Metropolis dynamics of the ferromagnetic Ising chain in a field

Each site of an infinite chain has a spin + or −. A configuration's weight has a factor 2 for each pair of equal neighbours and 4 for each + spin. Each site flips at the rate min(1, new weight/old weight). Bound the generator's gap Δ in equilibrium.

All bounds are rounded outwards (lower ones down, upper ones up). The percentage width comes from the printed bounds.

Minus the generator is H = Σhᵢ, where hᵢ flips site i (the dot), and is a projector times the sum g of its two rates:
context | + → − | − → + | g
+·+ | 1/16 | 1 | 17/16
+·− −·+ | 1/4 | 1 | 5/4
−·− | 1 | 1 | 2

Path coupling gives Δ ≥ κ if a one-site difference between two copies always heals faster, by κ, than it spreads. It spreads to a neighbour at the difference of that neighbour's two flip rates. The worst contexts, one for each net rate:
context | healing rate | spreading rates at offsets −1,1 | net
++·−+ | 5/4 | 3/16, 0 | 17/16
++·++ | 17/16 | 3/16, 3/16 | 11/16
+−·+− | 5/4 | 0, 3/4 | 1/2
++·+− | 17/16 | 3/16, 3/4 | 1/8
−+·+− | 17/16 | 3/4, 3/4 | −7/16
So it fails.

On 2 free sites (in parentheses) between fixed ones, the nonzero blocks of H are
+(++,+−,−+,−−)+: [[2,−1,−1,0], [−16,20,0,−4], [−16,0,20,−4], [0,−16,−16,32]]/16, characteristic polynomial x(4x − 5)(32x² − 108x + 73), eigenvalues 0, (27 − √145)/16, 5/4, (27 + √145)/16
+(++,+−,−+,−−)− (and 1 more with this spectrum): [[5,−4,−1,0], [−16,20,0,−4], [−16,0,32,−16], [0,−16,−16,32]]/16, characteristic polynomial x(64x³ − 356x² + 581x − 286), eigenvalues 0, 0.956, 1.51, 3.10
−(++,+−,−+,−−)−: [[2,−1,−1,0], [−4,8,0,−4], [−4,0,8,−4], [0,−4,−4,8]]/4, eigenvalues 0, 1, 2, 7/2

On 3 free sites, the slowest blocks of H are
+(+++,++−,+−+,+−−,−++,−+−,−−+,−−−)− (and 1 more with this spectrum): [[6,−4,−1,0,−1,0,0,0], [−16,21,0,−4,0,−1,0,0], [−16,0,36,−16,0,0,−4,0], [0,−16,−16,36,0,0,0,−4], [−16,0,0,0,24,−4,−4,0], [0,−16,0,0,−16,48,0,−16], [0,0,−16,0,−16,0,48,−16], [0,0,0,−16,0,−16,−16,48]]/16, eigenvalues 0, 0.868, 1.18, 1.57, 2.14, …
−(+++,++−,+−+,+−−,−++,−+−,−−+,−−−)−: [[9,−4,−1,0,−4,0,0,0], [−16,24,0,−4,0,−4,0,0], [−16,0,48,−16,0,0,−16,0], [0,−16,−16,48,0,0,0,−16], [−16,0,0,0,24,−4,−4,0], [0,−16,0,0,−16,48,0,−16], [0,0,−16,0,−16,0,48,−16], [0,0,0,−16,0,−16,−16,48]]/16, characteristic polynomial x(4x² − 18x + 17)(64x⁵ − 900x⁴ + 4690x³ − 11223x² + 12184x − 4698), eigenvalues 0, 0.859, (9 − √13)/4, 1.74, 2.53, …

A short certificate, checked exactly, is M = {h₁,h₂} + ΣᵢΣ_P aᵢ(P) g(P) Pᵢ ≥ 0, where h = Σg(P) P, with one projector P for each context:
context | g | a₁, a₂ | g − Σa
+·+ | 17/16 | 0.17, 0.17 | 0.7225
+·− | 5/4 | 0.15, 0.38 | 0.72
−·+ | 5/4 | 0.4, 0.13 | 0.72
−·− | 2 | 0.6, 0.68 | 0.72
The anticommutators have total weight 1 at distance 1, as in H², and farther terms commute and have products ≥ 0. So the translates of M add up to at most H² − 0.72H, and Δ ≥ 0.72.

The transfer matrix on +, − is [[8,1], [4,2]]. From x² − 10x + 12 = 0 its top eigenvalue is 5 + √13, with left vector (1, 0.1514) and right (1, 0.6056). Unrounded, these give P(++) = 0.852, P(+−) = 0.064, P(−+) = 0.064, P(−−) = 0.020.

Upper bounds. A test function Σₓe^(ikx)uₓ gives Δ ≤ f/S, its Dirichlet form over its variance, per site. Below, [w] is 1 where the string w occurs and 0 elsewhere. For u = spin at k = 0, f sums probability × rate × |change|² over one direction of each move that contributes: (−→+) 0.08397 × 1 × 4. S is the Fourier sum of the covariances at all distances, and both come from unrounded values. The best few distinct bounds from each length of string, with k the best multiple of π/2 or π/3 for each u:
u | mean | covariance at distance 0, 1, … | k | S | f | Δ ≤
spin | 0.832 | 0.308, 0.0499, 0.00808 | 0 | 0.4267 | 0.3359 | 0.788
[++] | 0.852 | 0.126, 0.0665, 0.0108 | 0 | 0.285 | 0.228 | 0.800
[+−] | 0.0645 | 0.0603, −0.00415, −0.000673 | 0 | 0.0504 | 0.0540 | 1.08
[+++] | 0.792 | 0.165, 0.109, 0.0575 | 0 | 0.5205 | 0.4388 | 0.844
[++−] | 0.0599 | 0.0563, −0.00359, −0.00359 | 0 | 0.0406 | 0.0451 | 1.12
[++++] | 0.736 | 0.194, 0.143, 0.0944, 0.0497 | 0 | 0.787 | 0.693 | 0.881
Optimizing u on 2, 3, 4, 7, 9 sites (2, 4, 8, 64, 256 parameters, 0.6 s) gives Δ ≤ 0.7741, 0.77288, 0.772804, 0.772799, 0.772799 at k = 0.

Lower bounds. Let εₘ be the least nonzero level of m consecutive terms with the worst fixed boundary. Terms more than 1 apart commute, so their products are ≥ 0, and ‖h‖ ≤ 2. Squaring the block and adding its translates, as Knabe did, then gives Δ ≥ (mεₘ − 2)/(m − 1). Gosset and Mozgunov's weights j(m + 1 − j) on the terms give (75/77)(ε₈ − 2/15) at m = 8. More flexibly, a semidefinite program makes Σᵢⱼhᵢhⱼ/(m − |i − j|) − γΣhᵢ/m + Y⊗1 − 1⊗Y ≥ 0 on the block, where Y acts on the excited states of m − 1 terms, within each class of strings that they connect. Over all translates Y cancels and only distant products are missing, so H² ≥ γH and Δ ≥ γ.
m | largest matrix | εₘ ≥ | that boundary | Knabe | Gosset–Mozgunov | unknowns in Y | γ | seconds
2 | 4 | 0.9349 | +…+ | none | none | 4 | 0.727 | 0.02
3 | 8 | 0.8594 | −…− | 0.2891 | 0.360 | 24 | 0.7684 | 0.03
4 | 16 | 0.8189 | −…− | 0.4252 | 0.498 | 112 | 0.77242 | 0.04
5 | 32 | 0.8026 | −…− | 0.503 | 0.565 | 480 | 0.772763 | 0.1
6 | 64 | 0.7942 | −…− | 0.553 | 0.601 | – | not run | 0.01
7 | 128 | 0.7892 | −…− | 0.5874 | 0.622 | – | not run | 0.04
8 | 256 | 0.7859 | −…− | 0.612 | 0.635 | – | not run | 0.2

What mattered at m = 5. Each version of that inequality is limited by a worst block state (uncertified), whose products at distance 0, 1, … add up to about the best γ, in units of its energy. With Y = 0 it has 8.0, 25.4, 33.2, 25.4, 8.0% of its energy on successive terms, whereas Y forces equal shares.
version | % of its energy in the leading contexts | products by distance | γ
Y = 0 | +·+: 47, +·−: 24, −·+: 24, −·−: 5 | 1.197, −0.495, 0.004, 0.0002, ≈0 | 0.706
no products beyond distance 1 | +·+: 56, +·−: 20, −·+: 20, −·−: 4 | 1.175, −0.431 | 0.743
full | +·+: 71, +·−: 14, −·+: 14, −·−: 1 | 1.129, −0.358, 0.002, 0.0001, ≈0 | 0.772763

So 0.772763 ≤ Δ ≤ 0.772799, a width of 0.0047% of the upper bound.